Is the CCSD density matrix that of any state? Fumaronitrile (C₄H₂N₂) with C1–C2 and C3–C4 at 2 Å, (8e, 8o)

The model geometry is planar C2h, with these bond lengths in Å: C1–N1, C4–N2 1.15; C1–C2, C3–C4 1.41; C2–C3 1.34; C2–H1, C3–H2 1.08. Angles: N1–C1–C2 180°, C3–C4–N2 180°, C1–C2–C3 122°, H1–C2–C3 122°. Dihedral: C1–C2–C3–C4 180°. From there C1–C2 and C3–C4 are set to 2 Å, the pieces moving rigidly. H is the Coulomb Hamiltonian of 8 electrons in the 8 natural orbitals of a ¹Ag CASSCF/6-31G solution, with 16 inner orbitals (7 ag, 1 bg, 1 au, 7 bu) kept full. This finite model is defined by its integrals in double precision, and its lower bounds say nothing about the continuum.

Orbitals (C2h labels; main atomic weights):
1 (ag): σ(C2–C3); C2/C3 2p 67%, C2/C3 2s 31%
2 (bu): σ(C1–C2, C3–C4); C2/C3 2p 41%, C1/C4 2p 28%, C1/C4 2s 19%
3 (ag): σ(C1–C2, C3–C4); C1/C4 2p 37%, C1/C4 2s 30%, C2/C3 2p 26%
4 (au): π(C2–C3); C2/C3 2p 99%
5 (bg): π*(C2–C3); C2/C3 2p 100%
6 (bu): σ*(C1–C2, C3–C4); C2/C3 2p 31%, C1/C4 2s 27%, C1/C4 2p 23%
7 (ag): σ*(C1–C2, C3–C4); C2/C3 2p 53%, C1/C4 2s 17%
8 (bu): σ*(C2–C3); C2/C3 2p 61%, C2/C3 2s 37%

The determinant Φ with occupations |22220000⟩ lies at −261.1639 hartree. E is H's lowest singlet eigenvalue, in millihartree (mEh) from there, and −E will be called the correlation energy. Which positivity conditions do the CCSD moments break, and does that take the CCSD energy below E?

Energy bounds are rounded outwards (lower ones down, upper ones up), and the Hartree–Fock, MP2, CCSD and CCSD(T) energies towards E. The bounds' gaps, and the percentages that follow, come from the printed numbers.

⟨H⟩ is linear in the one- and two-electron density matrices (the moments), so its minimum under conditions that every state obeys is a lower bound, here certified in interval arithmetic. The minimizing moments are called the optimum. With annihilators a, occupations n = a†a and their total N, ⟨B†B⟩ ≥ 0 for any linear combination B of monomials aa (D), a†a† (Q) or a†a (G). For aaa (T1) or a†aa (T2), the three-electron terms cancel in ⟨B†B + BB†⟩ ≥ 0. The moments are spin-invariant, and obey the sum rules ⟨X(N − 8)⟩ = ⟨XS_z⟩ = 0 for X = 1 or a†a.

Full CI (480 ¹Ag functions) gives a state Ψ with the leading weights |22220000⟩ 0.875, |22202000⟩ 0.033, |21120110⟩ 0.028, |22020200⟩ 0.016, |20220200⟩ 0.0083, |12211001⟩ 0.0076. Ψ proves E ≤ −137.204 and is numerically exact, so a lower bound's gap to that is its own slack. MP2, CCSD (iterated from the CISD amplitudes) and CCSD(T) are floating-point values for the same H, on the restricted Hartree–Fock solution that Φ relaxes to. Its HOMO–LUMO gap is 0.55 hartree. In mEh from Φ, it lies at −0.490, MP2 at −97.212, CCSD at −136.101 and CCSD(T) at −136.915.

The CCSD moments are symmetrized matrix elements between its left (Λ) and right states. They obey the sum rules and give its energy, but since the two states differ, squares need not be positive. Like the optima, they are uncertified. In this selection, n with no arrow counts both spins, and S is an orbital's spin.
rounded mean of | Ψ | CCSD | DQG+T1+T2 | DQG
n₁ | 1.980 | 1.981 | 1.979 | 1.976
n₂ | 1.933 | 1.934 | 1.932 | 1.928
n₃ | 1.918 | 1.920 | 1.917 | 1.907
n₄ | 1.907 | 1.907 | 1.905 | 1.886
n₅ | 0.093 | 0.093 | 0.094 | 0.109
n₆ | 0.091 | 0.090 | 0.093 | 0.106
n₇ | 0.059 | 0.058 | 0.060 | 0.067
n₈ | 0.018 | 0.018 | 0.019 | 0.021
a†₅↑a†₅↓a₄↓a₄↑ | −0.185 | −0.185 | −0.185 | −0.189
a†₆↑a†₆↓a₃↓a₃↑ | −0.128 | −0.127 | −0.129 | −0.149
a†₆↑a†₆↓a₂↓a₂↑ | −0.092 | −0.090 | −0.092 | −0.097
S₂·S₃ | −0.022 | −0.022 | −0.022 | −0.018
S₆·S₇ | −0.022 | −0.022 | −0.022 | −0.021

An eigenvalue is the least value of a condition's mean square over B with coefficients of norm 1. For the CCSD moments:
condition | eigenvalue | its operator B
D | −0.00030 | 0.83 a₅↓a₅↑ − 0.50 a₇↓a₇↑ − 0.18 a₆↓a₆↑ + 0.16 a₄↓a₄↑ + …
Q | −0.00030 | 0.78 a†₄↑a†₄↓ − 0.51 a†₂↑a†₂↓ − 0.27 a†₃↑a†₃↓ + 0.15 a†₅↑a†₅↓ + 0.12 a†₁↑a†₃↓ + …
G | −0.00037 | 0.51 a†₄↑a₅↑ − 0.51 a†₄↓a₅↓ + 0.38 a†₂↑a₇↑ − 0.38 a†₂↓a₇↓ − 0.27 a†₃↑a₆↑ + …
T1 | above −10⁻⁵ | –
T2 | −0.00048 | 0.57 n₅↑a₄↑ + 0.47 n₅↓a₄↑ − 0.27 a†₄↓a₅↓a₅↑ − 0.22 a†₈↑a₅↑a₁↑ − 0.22 n₄↓a₄↑ + …

CCSD violates D, for example on orbitals 1 [σ(C2–C3)], 4 [π(C2–C3)] and 5 [π*(C2–C3)]. Take B₁ = a₁↓a₁↑, B₂ = a₄↓a₄↑ and B₃ = a₅↓a₅↑.
rounded mean of | Ψ | CCSD
B₁†B₁ = n₁↑n₁↓ | 0.98387 | 0.98432
B₂†B₂ = n₄↑n₄↓ | 0.94365 | 0.94361
B₃†B₃ = n₅↑n₅↓ | 0.03663 | 0.03643
B₁†B₂ = a†₁↑a†₁↓a₄↓a₄↑ | 0.00330 | 0.00334
B₁†B₃ = a†₁↑a†₁↓a₅↓a₅↑ | −0.01147 | −0.01130
B₂†B₃ = a†₄↑a†₄↓a₅↓a₅↑ | −0.18470 | −0.18549
For B = B₁ + 11B₂ + 56B₃, the last column gives ⟨B†B⟩ = 0.98432 + 121×0.94361 + 3136×0.03643 + 22×0.00334 − 112×0.01130 − 1232×0.18549 = −0.31019, against 1.27476 in Ψ.

CCSD violates Q, for example on orbitals 1 [σ(C2–C3)], 4 [π(C2–C3)] and 5 [π*(C2–C3)]. Take B₁ = a†₅↑a†₅↓, B₂ = a†₄↑a†₄↓ and B₃ = a†₁↑a†₁↓.
rounded mean of | Ψ | CCSD
B₁†B₁ = (1−n₅↑)(1−n₅↓) = 1 − n₅↑ − n₅↓ + n₅↑n₅↓ | 0.94392 | 0.94388
B₂†B₂ = (1−n₄↑)(1−n₄↓) = 1 − n₄↑ − n₄↓ + n₄↑n₄↓ | 0.03690 | 0.03671
B₃†B₃ = (1−n₁↑)(1−n₁↓) = 1 − n₁↑ − n₁↓ + n₁↑n₁↓ | 0.00394 | 0.00370
B₁†B₂ = a₅↓a₅↑a†₄↑a†₄↓ = a†₄↑a†₄↓a₅↓a₅↑ | −0.18470 | −0.18549
B₁†B₃ = a₅↓a₅↑a†₁↑a†₁↓ = a†₁↑a†₁↓a₅↓a₅↑ | −0.01147 | −0.01130
B₂†B₃ = a₄↓a₄↑a†₁↑a†₁↓ = a†₁↑a†₁↓a₄↓a₄↑ | 0.00330 | 0.00334
For B = 3B₁ + 16B₂ − 5B₃, the last column gives ⟨B†B⟩ = 9×0.94388 + 256×0.03671 + 25×0.00370 − 96×0.18549 + 30×0.01130 − 160×0.00334 = −0.01726, against 0.12508 in Ψ.

CCSD violates G, for example on orbitals 2 [σ(C1–C2, C3–C4)], 4 [π(C2–C3)], 5 [π*(C2–C3)] and 7 [σ*(C1–C2, C3–C4)]. Take B₁ = a†₇↑a₄↓, B₂ = a†₅↑a₂↓ and B₃ = a†₄↑a₇↓.
rounded mean of | Ψ | CCSD
B₁†B₁ = n₄↓(1−n₇↑) = n₄↓ − n₄↓n₇↑ | 0.92708 | 0.92616
B₂†B₂ = n₂↓(1−n₅↑) = n₂↓ − n₂↓n₅↑ | 0.92379 | 0.92265
B₃†B₃ = (1−n₄↑)n₇↓ = n₇↓ − n₄↑n₇↓ | 0.00336 | 0.00182
B₁†B₂ = a†₄↓a₇↑a†₅↑a₂↓ = −a†₄↓a†₅↑a₇↑a₂↓ | −0.00088 | −0.00077
B₁†B₃ = a†₄↓a₇↑a†₄↑a₇↓ = −a†₄↑a†₄↓a₇↓a₇↑ | 0.00973 | 0.00868
B₂†B₃ = a†₂↓a₅↑a†₄↑a₇↓ = a†₂↓a†₄↑a₇↓a₅↑ | −0.04236 | −0.04071
For B = B₁ − 4B₂ − 83B₃, the last column gives ⟨B†B⟩ = 0.92616 + 16×0.92265 + 6889×0.00182 + 8×0.00077 − 166×0.00868 − 664×0.04071 = −0.23962, against 9.11958 in Ψ.

The lower bounds L are:
conditions | L | gap over −E | seconds
DQ | −1151.260 | 739% | 0.1
DQG | −152.598 | 11% | 0.2
DQG+T1 | −142.216 | 3.7% | 0.5
DQG+T1+T2 | −137.924 | 0.52% | 2.5
Each comes with an identity ⟨H⟩ − L = a sum of squares, which holds for any moments that obey the sum rules. Split by condition, the certificates found give, in mEh:
certificate | moments | D | Q | G | T1 | T2 | rounding | ⟨H⟩ − L
DQ | Ψ | 483.149 | 530.906 | – | – | – | 0.001 | 1014.056
DQ | CCSD | 484.118 | 531.041 | – | – | – | 0.000 | 1015.159
DQG | Ψ | 1.923 | 2.163 | 11.307 | – | – | 0.001 | 15.394
DQG | CCSD | 1.899 | 2.162 | 12.436 | – | – | 0.000 | 16.497
DQG+T1 | Ψ | 0.364 | 0.071 | 2.163 | 2.412 | – | 0.002 | 5.012
DQG+T1 | CCSD | 0.114 | 0.119 | 3.424 | 2.457 | – | 0.001 | 6.115
DQG+T1+T2 | Ψ | 0.007 | 0.022 | 0.279 | 0.018 | 0.393 | 0.001 | 0.720
DQG+T1+T2 | CCSD | 0.010 | 0.032 | 0.732 | 0.027 | 1.022 | 0.000 | 1.823

CCSD is at least 1.103 mEh above E (about 0.80% of −E), although no state has its moments. CCSD(T) is at least 0.289 mEh above E (about 0.21% of −E). MP2 is at least 39.992 mEh above E (about 29% of −E).